Lower bounds from smaller clusters, for charges (−2, +1, +4, −3) of masses (10, 1.5, 1, 1)

Four point charges move in continuous three-dimensional space, with H = Σ pᵢ²/2mᵢ + Σᵢ<ⱼ qᵢqⱼ/rᵢⱼ and ħ = 1. Particles 1 to 4 have charges −2, +1, +4, −3 and masses 10, 1.5, 1, 1. E is the bottom of the spectrum, at zero total momentum. Labels such as 12 name groups of particles. Bound E by splitting H.

Bounds are rounded outwards (lower ones down, upper ones up). Gaps, and percentages of them, come from the printed numbers.

If H is split into pieces, E is at least the sum of their ground energies. An attraction −g/r with kinetic energy νk²/2, where the momentum k is conjugate to the separation, has the ground energy −g²/(2ν). An isolated pair has ν = 1/mᵢ + 1/mⱼ:
attracting pairs | g | ν | energy alone
12 | 2 | 23/30 | −60/23
13 | 8 | 1.1 | −29.09
24 | 3 | 5/3 | −2.7
34 | 12 | 2 | −36

Drop the repulsions (14, 23) and divide each particle's kinetic energy equally among its attractions. Rounded down, the pairs get ν₁₂ = 0.3833; ν₁₃ = 0.55; ν₂₄ = 5/6; ν₃₄ = 1, so E ≥ −½[4/0.3833 + 64/0.55 + 9/(5/6) + 144/1] ≥ −140.80. Better, particle 1 gives all to 13; 2 gives 0.4 to 12 and 0.6 to 24; 3 gives 0.74 to 13 and 0.26 to 34; 4 gives all to 34. Then ν₁₂ = 4/15; ν₁₃ = 0.84; ν₂₄ = 0.4; ν₃₄ = 1.26, and E ≥ −½[4/(4/15) + 64/0.84 + 9/0.4 + 144/1.26] ≥ −113.99.

At zero total momentum p₁ can be eliminated, and any combination Σcₙpₙ with cⱼ − cᵢ = 1 (and c₁ = 0) is conjugate to the separation of i and j. A semidefinite program picks
k₁₂ = p₂ + 0.061p₃ + 0.113p₄, ν₁₂ = 0.398
k₁₃ = 0.184p₂ + p₃ + 0.497p₄, ν₁₃ = 0.916
k₂₄ = −0.685p₂ + 0.08p₃ + 0.315p₄, ν₂₄ = 0.679
k₃₄ = 0.1p₂ − 0.319p₃ + 0.681p₄, ν₃₄ = 1.727
To three decimals, Σνk² is 0.765p₂² + 1.098p₃² + 1.1p₄² + 0.201p₂·p₃ + 0.2p₂·p₄ + 0.2p₃·p₄, and twice the kinetic energy is 0.767p₂² + 1.1p₃² + 1.1p₄² + 0.2p₂·p₃ + 0.2p₂·p₄ + 0.2p₃·p₄. Unrounded, the latter minus the former is positive semidefinite. So E ≥ −½[4/0.398 + 64/0.916 + 9/0.679 + 144/1.727] ≥ −88.28.

A triple can also keep part of a repulsion. Each takes a positive part of the kinetic form, which fixes its three ν (rounded here, with their shares of the isolated values; the rest of each is spent in triples that lack that pair). Its energy is at least inf (hφ)/φ for its Hamiltonian h and any φ > 0 (Barta). Here log φ is a polynomial of 255 terms in compactified distances, and Bernstein expansions verify the infimum. With optimized shares:
123: potential −2/r₁₂ − 1.12/r₁₃ + 1.56/r₂₃, with ν₁₂ = 0.4650 (61%), ν₁₃ = 0.1579 (14%), ν₂₃ = 0.4001 (24%). Its pair 12 alone would have −4.301, and the triple is above −4.409.
134: potential −6.88/r₁₃ − 10.08/r₃₄ + 6/r₁₄, with ν₁₃ = 0.9374 (85%), ν₃₄ = 1.6261 (81%), ν₁₄ = 0.7050 (64%). Its pair 34 alone would have −31.24, and the triple is above −37.036.
234: potential −3/r₂₄ − 1.92/r₃₄ + 2.44/r₂₃, with ν₂₄ = 0.8898 (53%), ν₃₄ = 0.3654 (18%), ν₂₃ = 0.2690 (16%). Its pair 24 alone would have −5.057, and the triple is above −5.713.
No attraction goes to 124. So E ≥ −4.409 − 37.036 − 5.713 ≥ −47.16.

From above, 200 correlated Gaussians give E ≤ −46.17, in ball arithmetic. Relative to that energy:
pieces | E ≥ | gap | seconds
pairs, equal shares | −140.80 | 205% | –
pairs, tuned shares | −113.99 | 147% | –
pairs, mixed momenta | −88.28 | 91% | 0.07
triples | −47.16 | 2.1% | 88
Thus −47.16 ≤ E ≤ −46.17, from the row for triples. Triples close 98% of the gap that pairs leave.

The rest is uncertified. The triples' own trial energies add up to −46.99, so up to about 17% of their gap comes from bounding them, and the rest from the splitting. With the repulsions dropped, the best triples would give about −85.9. In the Gaussian state the repulsion is 20.8 (14) and 5.04 (23), or 61% of the pairs' gap of 42.11. Each triple's mean in that state exceeds its bound. The last column is the loss, relative to |E|, of the best splitting without that triple and its copies.
triple | mean | excess, over all copies | loss without it
123 | −4.116 | 0.293 | 3.5%
134 | −36.800 | 0.236 | 61%
234 | −5.264 | 0.449 | 8.8%

The relaxations' optimal ⟨1/r⟩, beside the Gaussian state's:
pairs | coupling | pairs' optimum | triples' optimum | Gaussians
12 | −2 | 5.03 | 2.0 | 1.35
13 | −8 | 8.73 | 6.4 | 6.41
14 | +6 | dropped | 3.3 | 3.47
23 | +4 | dropped | 1.5 | 1.26
24 | −3 | 4.42 | 1.8 | 1.30
34 | −12 | 6.95 | 5.0 | 5.03